A two-dimensional donor in a three-quarter disc: local-energy bounds

In effective atomic units, H = −½∇² − 1/r acts in the 2D continuum region r < 2, 0 < φ < 3π/2, with ψ = 0 at r = 2 and ψ = 0 on the flat part of the boundary. The wave function is regular at r = 0. Bound E, the lowest level with the angular factor sin(2φ/3), from both sides. Levels are counted within that sector.

Bounds, including intermediate ones, are rounded outwards (lower ones down, upper ones up). Gaps and shortfalls come from the printed numbers.

Removing the wall at r = 2 lowers every level, to the Coulomb level n = 2/3 + 1/2 = 7/6, so E ≥ −1²/(2·(7/6)²) ≥ −0.3674. A share 0.51 of the kinetic energy holds −1/r above its level n = 7/6, −(18/49)/0.51. The other 0.49 sees the empty cavity, whose lowest level exceeds 1.424, so E ≥ 0.49·1.424 − (18/49)/0.51 ≥ −0.02253. The tangent 1/r ≤ (55/288)/r² + 72/55 turns the empty cavity's Bessel order 2/3 into 1/4. That function's first positive zero exceeds 2.78, so E ≥ 2.78²/8 − 72/55 ≥ −0.3431.

The angular factor is an eigenfunction of the angular Laplacian with eigenvalue −4/9. Put r = 2x and write the radial function as r^(2/3) f(x). On 0 < x < 1,
  Hf = [−3x f″ − 7f′ − 12f]/(24x).
The boundary condition is f(1) = 0. If f > 0 inside, E lies between the extremes of the local energy e = Hf/f (Barta). For e to stay finite, f needs f′(0) = −(12/7)f(0) (the cusp) and f″(1) = −(7/3)f′(1).

For f = a₀ + a₁x + a₂x² + a₃x³ that means 12a₀ + 7a₁ = 0, a₀ + a₁ + a₂ + a₃ = 0 and 7a₁ + 20a₂ + 39a₃ = 0, so f = 133 − 228x + 111x² − 16x³ = (1 − x)(133 − 95x + 16x²). Then e = (43 − 16x)/(266 − 190x + 32x²), which is least at x = 0 and greatest at x = 1, so 43/266 ≤ E ≤ 0.25.

Degree 5 allows:
  f = (1 − x)(406 − 290x + 33x² + 17x³ − 4x⁴) = 406 − 696x + 323x² − 16x³ − 21x⁴ + 4x⁵,
  f′ = −696 + 646x − 48x² − 84x³ + 20x⁴,
  f″ = 646 − 96x − 252x² + 80x³,
  24x·Hf = 1892x − 3252x² + 1536x³ − 128x⁴ − 48x⁵,
  e = (473 − 340x + 44x² + 12x³)/(2436 − 1740x + 198x² + 102x³ − 24x⁴).
Expand both polynomials in x^j(1 − x)^(4 − j):
j | numerator | denominator | ratio
0 | 473 | 2436 | 0.194171
1 | 1552 | 8004 | 0.193903
2 | 1862 | 9594 | 0.194080
3 | 972 | 5022 | 0.193548
4 | 189 | 972 | 0.194444
The denominators are positive, so f has no other zero and e is a weighted mean of the ratios. Rows 3 and 4, rounded outwards, prove 0.193548 ≤ E ≤ 0.194445. Subdivision sharpens that to 0.193917 ≤ E ≤ 0.194445, with e least near x = 0.66.

Degree 8 does better:
  f = (1 − x)(65996 − 47140x + 5380x² + 2724x³ − 596x⁴ − 50x⁵ + 21x⁶ − x⁷) = 65996 − 113136x + 52520x² − 2656x³ − 3320x⁴ + 546x⁵ + 71x⁶ − 22x⁷ + x⁸,
  f′ = −113136 + 105040x − 7968x² − 13280x³ + 2730x⁴ + 426x⁵ − 154x⁶ + 8x⁷,
  f″ = 105040 − 15936x − 39840x² + 10920x³ + 2130x⁴ − 924x⁵ + 56x⁶,
  24x·Hf = 307232x − 526656x² + 244352x³ − 12030x⁴ − 15924x⁵ + 2998x⁶ + 40x⁷ − 12x⁸,
  e = (153616 − 109712x + 12464x² + 6449x³ − 1513x⁴ − 14x⁵ + 6x⁶)/(791952 − 565680x + 64560x² + 32688x³ − 7152x⁴ − 600x⁵ + 252x⁶ − 12x⁷).
Expand both polynomials in x^j(1 − x)^(7 − j):
j | numerator | denominator | ratio
0 | 153616 | 791952 | 0.19397135
1 | 965600 | 4977984 | 0.19397411
2 | 2580128 | 13301472 | 0.19397312
3 | 3799649 | 19588608 | 0.19397238
4 | 3331243 | 17173920 | 0.19397103
5 | 1739037 | 8965464 | 0.19397066
6 | 500595 | 2580732 | 0.19397404
7 | 61296 | 316008 | 0.19396977
Rows 7 and 1 prove 0.19396977 ≤ E ≤ 0.19397411. Subdivision sharpens that to 0.19396977 ≤ E ≤ 0.19397297, with e least at x = 1.

The next level in the sector is Δ ≈ 3.64 higher. Polynomials fitted to flatten e about a numerical solution's energy, checked exactly, give:
degree | lower | upper | gap/Δ | seconds
5 | 0.19390 | 0.19404 | 3.8e-5 | 0.007
7 | 0.1939717 | 0.1939728 | 3.0e-7 | 0.01

At E ≈ 0.19397 the eigenfunction's series begins 1 − 1.71x + 0.796x² − 0.0402x³ − 0.0503x⁴ + 0.00833x⁵, and f/65996 begins 1 − 1.71x + 0.796x² − 0.0402x³ − 0.0503x⁴ + 0.00827x⁵. The printed f of degree 8 has ⟨r⟩ ≈ 0.9301, against 0.9301 for the eigenfunction (both uncertified). Its bounds are 8.8e-7 Δ apart, while its mean energy agrees with E to 1e-8 Δ. The comparison bounds fall short of the best upper bound by 0.15 Δ (free atom), 0.059 Δ (shared kinetic energy) and 0.15 Δ (inverse-square tangent).

The sector's lowest level of H + g/r is concave in g, with slope ⟨1/r⟩. Local-energy bounds put it above 0.3268 at g = 0.1, above 0.0583 at g = −0.1 and below 0.1940 at g = 0. The two chords give 1.328 ≤ ⟨1/r⟩ ≤ 1.357.